A stack of three layers of electrons

Fermions with the Coulomb interaction fill parallel planes, each with density 1/(πr_s²) and a neutralizing background in that plane, with no tunnelling. In Hartree units, we bound the ground-state energy per particle, ε, for d = 8, 20 and 50.

Layer | Height z | Charge | r_s | Flavours | Principal masses
1 | 0 | −1 | 30 | 1 | 2
2 | d | −1 | 40 | 2 | 1, 9
3 | 2d | −1 | 30 | 2 | 1

Bounds on ε are rounded outwards (lower ones down, upper ones up). Gaps and the trial's gain come from the printed numbers.

A layer with ν flavours has kinetic energy at least t = 1/(ν m r_s²), and its Fermi sea has the exchange energy −8/(3π√ν r_s), with m the masses' geometric mean and exchange reduced by the ellipse. From above, each layer is independently a sea, a polarized sea or a crystal (a polarized determinant of Gaussians on a triangular lattice). Let x be its share of the particles.

Layer | Share x | t | Exchange | Best state | Kinetic | Potential
1 | 16/41 | 0.000556 | −0.0283 | crystal | 0.00212 | −0.03502
2 | 9/41 | 0.000104 | −0.0139 | crystal | 0.00132 | −0.02627
3 | 16/41 | 0.000556 | −0.0200 | crystal | 0.00308 | −0.03426
So Σxt = 0.00046 and ε ≤ −0.0304.

From below (Onsager, Lieb–Narnhofer), smear each charge of layer i, and its background, over a ball of radius Rᵢ, and let zᵢⱼ be the layers' distances. By Newton's theorem that can only lower repulsion. The smeared energy is positive, once the self-energies 3x/(5R) are added. A sheet's potential is −2πn|z|, so unsmearing the backgrounds costs xᵢ⟨|zᵢⱼ + h − h′| − zᵢⱼ⟩/r_s,j² for each ordered pair of layers, h and h′ being heights in their balls. Within a layer that's 18xR/(35r_s²). For hollow shells 3/5 and 18/35 become 1/2 and 2/3.

d = 8 | 1 | 2 | 3
R | 23 | 22 | 23
R/r_s | 0.77 | 0.55 | 0.77
self-energy | 0.01018 | 0.00599 | 0.01018
own background | 0.00513 | 0.00155 | 0.00513
The overlap 1–2 (23 + 22 > 8) costs 0.00256, 2–3 (22 + 23 > 8) costs 0.00256 and 1–3 (23 + 23 > 16) costs 0.00171. So ε ≥ 0.00046 − 0.02635 − 0.01181 − 0.00683, which certifies −0.0446.

d = 20 | 1 | 2 | 3
R | 28 | 26 | 28
R/r_s | 0.93 | 0.65 | 0.93
self-energy | 0.00836 | 0.00507 | 0.00836
own background | 0.00624 | 0.00183 | 0.00624
The overlap 1–2 (28 + 26 > 20) costs 0.00097, 2–3 (26 + 28 > 20) costs 0.00097 and 1–3 (28 + 28 > 40) costs 0.00005. So ε ≥ 0.00046 − 0.02179 − 0.01431 − 0.00199, which certifies −0.0377.

d = 50 | 1 | 2 | 3
R | 32 | 39 | 32
R/r_s | 1.1 | 0.98 | 1.1
self-energy | 0.00732 | 0.00338 | 0.00732
own background | 0.00714 | 0.00275 | 0.00714
The overlap 1–2 (32 + 39 > 50) costs 0.00004 and 2–3 (39 + 32 > 50) costs 0.00004. So ε ≥ 0.00046 − 0.01802 − 0.01703 − 0.00008, which certifies −0.0347.

ε ≥ | d = 8 | d = 20 | d = 50
equal shells | −0.0467 (R = 17.8) | −0.0394 (R = 22) | −0.0362 (R = 27)
unequal shells | −0.0467 | −0.0393 | −0.0360
unequal balls | −0.0446 | −0.0377 | −0.0347
best gap/0.0309, the trial's gain over Σxt | 46% | 24% | 14%